Building a superpotential for a potential that changes its power, one function at a time

In the continuum in three dimensions, H = −∇² + V(r) (ħ = 1, mass ½), with V(r) = 30r√(1 + r²). Bound the lowest level E with ℓ = 0 and with ℓ = 1 by factorizing H. Errors are relative to the kinetic energy.

Bounds are rounded outwards (lower ones down, upper ones up). Errors come from the printed numbers, unless stated otherwise.

For ℓ = 0 and any φ(r), let A = d/dr − 1/r + φ. On reduced radial functions H = A†A + L, where L = V + φ′ + 2φ/r − φ², so E ≥ inf L (Barta), as A†A ≥ 0. If the solution of Au = 0 has a finite norm and energy, it gives the upper bound ⟨L⟩. Maximizing inf L is a convex problem. Of 33 candidate terms, each step adds the one that does best and can be rounded and proved in interval arithmetic, with near ties going to the shorter formula. A few of the others, picked by rank, are compared with it, using unrounded and uncertified optima. The tables give each step's bounds, L at a few radii, and the time to round and prove the lower bound. Errors are measured from the middle of the node count's interval.

1. Alone, r e^(−0.5r) leaves an error of 7.6%. Using r/√(0.25 + r²) instead would make it 3.0 times as large, and using √r instead would make it 3.4 times as large. With φ = 8.1r e^(−0.5r), L = 30r√(1 + r²) + 24.3e^(−0.5r) − 4.05r e^(−0.5r) − 65.61r²e^(−r) ≥ 24.14, tightest at r ≈ 0.54.
2. Adding r/√(0.25 + r²) removes 15% of the error. That gain would be 61% as large with r e^(−100r²), 53% with √(2 + r) and 17% with r. With φ = 10r e^(−0.5r) − 0.95r/√(0.25 + r²), L = 30r√(1 + r²) − 2.85/√(0.25 + r²) + 30e^(−0.5r) − 5r e^(−0.5r) − 0.9025r²/(0.25 + r²) + 19r²e^(−0.5r)/√(0.25 + r²) + 0.95r²/(0.25 + r²)^(3/2) − 100r²e^(−r) ≥ 24.25, tightest at r ≈ 0 and 0.61.
3. Adding r e^(−4r²) removes 87% of the error. That gain would be 91% as large with r/(0.25 + r²), 71% with a constant and 44% with r. With φ = 24r e^(−0.5r) − 9.82r/√(0.25 + r²) + 4.363r e^(−4r²), φ′ = 12(2 − r)e^(−0.5r) − 19.64/(1 + 4r²)^(3/2) + 4.363(1 − 8r²)e^(−4r²) and L ≥ 24.779, tightest at r ≈ 0.17 and 0.54.
4. Adding r/(0.25 + r²) removes 53% of the error. That gain would be 63% as large with r/√(0.04 + r²). With φ = 23.7r e^(−0.5r) − 10.2r/√(0.25 + r²) + 3.06r e^(−4r²) + 0.625r/(0.25 + r²), φ′ = 11.85(2 − r)e^(−0.5r) − 20.4/(1 + 4r²)^(3/2) + 3.06(1 − 8r²)e^(−4r²) − 2.5(1 + 2r)(2r − 1)/(1 + 4r²)² and L ≥ 24.821, tightest at r ≈ 0.25, 0.55 and 0.87.
5. Adding r removes 75% of the error. That gain would be 91% as large with r/√(4 + r²). With φ = 14.2r e^(−0.5r) − 6.4r/√(0.25 + r²) + 1.4r e^(−4r²) + 0.8057r/(0.25 + r²) + 2.2647r, φ′ = 7.1(2 − r)e^(−0.5r) − 12.8/(1 + 4r²)^(3/2) + 1.4(1 − 8r²)e^(−4r²) − 3.2228(1 + 2r)(2r − 1)/(1 + 4r²)² + 2.2647 and L ≥ 24.8492, tightest at r ≈ 0.25, 0.47 and 0.82.

A validated node count gives 24.858762 < E < 24.858763, with a kinetic energy near 9.48.
step | lower | error | upper | error | L(0.07) | L(0.25) | L(0.43) | L(0.65) | L(1) | time
1 | 24.14 | 7.6% | u ∉ L² | – | 25.00 | 25.09 | 24.34 | 24.44 | 30.57 | 10 ms
2 | 24.25 | 6.4% | u ∉ L² | – | 24.83 | 25.17 | 24.68 | 24.29 | 28.52 | 30 ms
3 | 24.779 | 0.84% | u ∉ L² | – | 25.194 | 24.859 | 24.847 | 24.847 | 24.834 | 50 ms
4 | 24.821 | 0.40% | u ∉ L² | – | 25.560 | 24.822 | 24.841 | 24.834 | 24.983 | 80 ms
5 | 24.8492 | 0.10% | 24.85896 | 0.0021% | 24.8937 | 24.8493 | 24.8498 | 24.8585 | 25.022 | 0.1 s

Refitting without one term multiplies the final unrounded error by 29 (r e^(−0.5r)), 38 (r/√(0.25 + r²)), 6.4 (r e^(−4r²)), 8.3 (r/(0.25 + r²)) and 4.1 (r). At step 4 the dual optimum (uncertified), the lowest-energy distribution that these terms can't rule out, puts probabilities 0.406, 0.507 and 0.087 at r ≈ 0.246, 0.540 and 0.862. Its ⟨r⟩ ≈ 0.449 and ⟨V⟩ ≈ 15.4 compare with the true 0.447 and 15.4.

For ℓ = 1, L = V + φ′ + 4φ/r − φ².

1. Alone, r e^(−0.5r) leaves an error of 9.1%. Using r/√(1 + r²) instead would make it about the same, and using r e^(−0.25r²) instead would make it 1.5 times as large. With φ = 8r e^(−0.5r), L = 30r√(1 + r²) + 40e^(−0.5r) − 4r e^(−0.5r) − 64r²e^(−r) ≥ 36.1, tightest at r ≈ 0.64.
2. Adding r e^(−r²) removes 92% of the error. That gain would be 99% as large with r/(1 + r²). With φ = 11.8r e^(−0.5r) − 3.84r e^(−r²), L = 30r√(1 + r²) + 59e^(−0.5r) − 5.9r e^(−0.5r) − 139.24r²e^(−r) − 19.2e^(−r²) + 7.68r²e^(−r²) + 90.624r²e^(−r(0.5 + r)) − 14.7456r²e^(−2r²) ≥ 37.35, tightest at r ≈ 0.52.
3. Adding r removes 63% of the error. That gain would be 86% as large with r/√(4 + r²). With φ = 8.4r e^(−0.5r) − 2.45r e^(−r²) + 1.535r, L = 7.675 − 2.356225r² + 30r√(1 + r²) + 42e^(−0.5r) − 4.2r e^(−0.5r) − 25.788r²e^(−0.5r) − 70.56r²e^(−r) − 12.25e^(−r²) + 12.4215r²e^(−r²) + 41.16r²e^(−r(0.5 + r)) − 6.0025r²e^(−2r²) ≥ 37.419, tightest at r ≈ 0.50 and 0.85.

A validated node count gives 37.458807 < E < 37.458808, with a kinetic energy near 14.9.
step | lower | error | upper | error | L(0.2) | L(0.4) | L(0.6) | L(0.83) | L(1) | time
1 | 36.1 | 9.1% | u ∉ L² | – | 39.5 | 37.5 | 36.2 | 37.4 | 40.7 | 9 ms
2 | 37.35 | 0.73% | u ∉ L² | – | 38.33 | 37.45 | 37.38 | 37.41 | 37.40 | 30 ms
3 | 37.419 | 0.27% | 37.45976 | 0.0064% | 37.616 | 37.440 | 37.427 | 37.422 | 37.508 | 50 ms

At step 2 the dual optimum (uncertified), the lowest-energy distribution that these terms can't rule out, puts probabilities 0.77 and 0.23 at r ≈ 0.52 and 0.95. Its ⟨r⟩ ≈ 0.619 and ⟨V⟩ ≈ 22.6 compare with the true 0.615 and 22.5.

These factorizations alone put the excitation energy between 12.560 and 12.611.